A Delsarte–Yudin test of the axes through a Reed–Solomon code of length 4 and dimension 2 over GF(7) as a ground state of 1/r on ℝP²³

N = 49 undirected axes in ℝ²⁴ act as classical particles. Two at an angle θ have the distance r = sin θ. The energy E sums 1/r over all 1176 pairs, and E₀ is its minimum. The candidate is the axes through the values of all polynomials of degree below 2 over GF(7) at 4 fixed points, with each symbol replaced by a vertex of a regular simplex in ℝ⁶ centred at 0 and the whole vector normalized.

Bounds are rounded outwards (lower ones down, upper ones up). Unlike other decimals, differences from a bound (also as percentages) use its printed value.

Words that differ in w places have the inner product 1 − (7/24)w. Any 2 symbols determine a word, so inclusion–exclusion counts its partners as 24 at w = 3, 24 at w = 4. For axes these inner products are squared.

With t = cos²θ, a pair has f(t) = 1/(1 − t)^(1/2). The zonal polynomials of ℝP²³ are P₁ = (24t − 1)/23, P₂ = (728t² − 156t + 3)/575, P₃ = (1792t³ − 840t² + 84t − 1)/1035, … Decimals are calculated from unrounded values, and then rounded.
t | partners n | f | P₁ | P₂ | P₃
1/64 | 24 | 1.00790526 | −5/184 | 379/294400 | 13/117760
1/36 | 24 | 1.01418511 | −1/69 | −5/3726 | 211/301806
So E/N = ½ Σ n f = 24.2650844. The candidate's structure factors S_k = 1 + Σ n P_k are S₁ = 0, S₂ = 992299/993600, S₃ = 1.0194, so it's a 1-design. Any configuration's S_k are sums of squares, and for h = Σ c_k P_k,
2E/N = 49c₀ − h(1) + Σ n (f − h) + Σ_(k≥1) c_k S_k.
A bound needs h ≤ f and c₁, c₂, … ≥ 0.

Interpolating f at its own 1/64, 1/64, 1/36, 1/36 gives Newton coefficients 1.00790526, 0.511951879, 0.39411536, 0.33746317, and h = 1.02292248 + 0.573346173 P₁ + 0.420493645 P₂ + 0.194907578 P₃. It proves E₀/N ≥ 23.9557, and misses the candidate by (c₂S₂ + c₃S₃)/2 ≈ 0.309.

With S₁ = 0 the 48 partners have the mean t = 25/1152, so Jensen's inequality suggests a tangent nearby. At t = 1/46, f = 1.01105006 and f′ = 0.516758919, so the tangent is h = 1.02134779 + 0.495227298 P₁. The slack f − h = (t − 1/46)² f⁽²⁾(ξ)/2 is nonnegative, like every derivative of f. Hence E₀/N ≥ (49c₀ − h(1))/2 ≈ (49 × 1.02134779 − 1.51657509)/2, and
24.264733 ≤ E₀/N ≤ 24.265085.

These bounds differ by 0.000352, which is 0.12% of the 0.286 saved over random positions. Of the slack, 50.4% comes from t = 1/64 and 49.6% from t = 1/36. The best of 100 numerical descents stops 0.00013 per particle above the candidate, so its optimality is left open here.